Free energy of the three-state Potts antiferromagnet on a two-dimensional net with coordination 4, 5 and 6

The infinite net has sites A, B, C and D in each cell (x,y). The bonds are A–B, A–B(−1,0), A–C, A–D(−1,0), A–D(0,−1), B–C, B–D, B–D(0,−1), C–D, C–D(−1,0) and their translates, where a bare letter means cell 0. Each site has one of the colours a, b, c, and δᵢⱼ is 1 for equal colours and 0 otherwise. The Boltzmann weight has a factor (1/5)^δᵢⱼ for each bond. Z sums these weights on a box of N sites with free boundaries. Bound p = lim (ln Z)/N, which is −βf per site.

Bounds are rounded outwards (lower ones down, upper ones up). Gaps and percentages come from the printed numbers.

Label sublattices by x − y mod 3, and give the states a, b, c independent probabilities (4/85, 1/85, 16/17) on A₀; (1/85, 16/17, 4/85) on A₁; (16/17, 4/85, 1/85) on A₂; (16/17, 1/85, 4/85) on B₀; (1/85, 4/85, 16/17) on B₁; (4/85, 16/17, 1/85) on B₂; (1/24, 11/12, 1/24) on C₀; (11/12, 1/24, 1/24) on C₁; (1/24, 1/24, 11/12) on C₂; (1/75, 1/75, 73/75) on D₀; (1/75, 73/75, 1/75) on D₁; (73/75, 1/75, 1/75) on D₂. By Gibbs–Bogoliubov, p is at least any state's entropy plus its mean log weight, here 0.2481 + 0.1225 ln(1/5), so p ≥ 0.0509.

Order the sites by y, then x, then letter, and write the weight as a product of one factor W per site, which depends on that site and on a few earlier ones, its shield. Summing over the last site turns its W into a number R(shield), and so on backwards, so each site multiplies Z by between min R and max R. Moving a positive factor from some sites in one W to their translates in another leaves p unchanged, and can make R more even. Each site is numbered 0, and its shield 1, 2, … is the first k of its list, but always includes those before the semicolon, with which it interacts.
A: D(−1,0), B(−1,0), D(0,−1); D(1,−1), D(2,−1), D(3,−1), D(−2,0)
B: A, D(0,−1); D(1,−1), D(−1,0), D(2,−1), D(3,−1), D(−2,0)
C: B, A, D(−1,0); D(1,−1), D(2,−1), D(−2,0), D(3,−1)
D: C, B; D(1,−1), D(−1,0), D(2,−1), D(−2,0), D(3,−1)
Shield states are listed up to permuting the colours.

With nothing moved, only the sites that interact with site 0 matter.
A: W = (1/5)^(δ₀₁ + δ₀₂ + δ₀₃), so R(aaa) = 1/125 + 2 = 251/125, R(aab) = R(aba) = R(abb) = 1/25 + 1/5 + 1 = 31/25, R(abc) = 3×1/5 = 3/5.
B: W = (1/5)^(δ₀₁ + δ₀₂), so R(aa) = 1/25 + 2 = 51/25, R(ab) = 2×1/5 + 1 = 7/5.
C: W = (1/5)^(δ₀₁ + δ₀₂ + δ₀₃), so R(aaa) = 1/125 + 2 = 251/125, R(aab) = R(aba) = R(abb) = 1/25 + 1/5 + 1 = 31/25, R(abc) = 3×1/5 = 3/5.
D: W = (1/5)^(δ₀₁ + δ₀₂), so R(aa) = 1/25 + 2 = 51/25, R(ab) = 2×1/5 + 1 = 7/5.
Hence 3/5 × 7/5 × 3/5 × 7/5 ≤ e^(4p) ≤ 251/125 × 51/25 × 251/125 × 51/25, and −0.088 ≤ p ≤ 0.706.

At k = 2, move factors from 1,2 of A to 0,2 of D; 1,2 of B to 0,3 of A; 2,3 of C to 0,1 of A and 1,2 of D to 0,1 of C.
A: W = (1/5)^(δ₀₁ + δ₀₂ + δ₀₃) · (5/7)^δ₁₂ · (3/2)^δ₀₃ · 2^δ₀₁, so R(aaa) = 3/175 + 2×5/7 = 253/175, R(aab) = 2/35 + 3/14 + 5/7 = 69/70, R(aba) = 3/25 + 1/5 + 1 = 33/25, R(abb) = 2/5 + 3/50 + 1 = 73/50, R(abc) = 2/5 + 1/5 + 3/10 = 9/10.
B: W = (1/5)^(δ₀₁ + δ₀₂) · (2/3)^δ₁₂, so R(aa) = 2/75 + 2×2/3 = 34/25, R(ab) = 2×1/5 + 1 = 7/5.
C: W = (1/5)^(δ₀₁ + δ₀₂ + δ₀₃) · (1/2)^δ₂₃ · (7/5)^δ₀₁, so R(aaa) = 0.006 + 2×0.500 = 1.006, R(aab) = R(aba) = 0.056 + 0.200 + 1 = 1.256, R(abb) = 0.1400 + 0.0200 + 0.5000 = 0.6600, R(abc) = 0.2800 + 2×0.2000 = 0.6800.
D: W = (1/5)^(δ₀₁ + δ₀₂) · (7/5)^(δ₀₂ − δ₁₂), so R(aa) = 1/25 + 2×5/7 = 257/175, R(ab) = 1/5 + 7/25 + 1 = 37/25.
Hence, rounding outwards, 9/10 × 34/25 × 0.6600 × 257/175 ≤ e^(4p) ≤ 73/50 × 7/5 × 1.256 × 37/25, and 0.042 ≤ p ≤ 0.334.

Next, arbitrary moved factors are optimized for each side separately, the lower one by a local search. The upper bound is then the Markov entropy decomposition, which replaces the entropy per site by that of a site given its shield. Gaps are relative to Δ = p + 0.2426, the gain over uniformly random states, which is 0.455 at the midpoint of the best bounds.
k | shield states | p ≥ | p ≤ | gap/Δ | time
2 | 14 | 0.070 | 0.321 | 55% | 0.07 s
3 | 20 | 0.108 | 0.309 | 44% | 0.07 s
4 | 56 | 0.198 | 0.233 | 7.7% | 0.1 s
5 | 164 | 0.2091 | 0.2165 | 1.6% | 0.2 s
6 | 488 | 0.2096 | 0.2156 | 1.3% | 0.3 s
7 | 1,460 | 0.2117 | 0.2133 | 0.35% | 4 s

The Bethe approximation, 0.3232, lies 24% of Δ above the best upper bound. At k = 6, the upper bound is 0.706 with nothing moved, no better with one-site factors, 0.2533 with pairs, 0.2199 with triples, 0.2158 with four-site factors and 0.2156 with all.

The local distribution that attains the k = 7 upper bound has, uncertified, ⟨δᵢⱼ⟩ = 0.139, against 0.049 in the product state. With the weight (1/5)^(δᵢⱼ) changed to w^(δᵢⱼ), the bounds on p are these.
w | product state ≥ | k = 6 ≥ | k = 6 ≤
1/15 | 0.004 | −0.150 | 0.018
1/8 | 0.017 | 0.058 | 0.087
1/6 | 0.033 | 0.146 | 0.159
1/5 | 0.050 | 0.2096 | 0.2156
1/4 | 0.086 | 0.2943 | 0.2970
1/3 | 0.188 | 0.41819 | 0.41895
1/2 | 0.520 | 0.625058 | 0.625147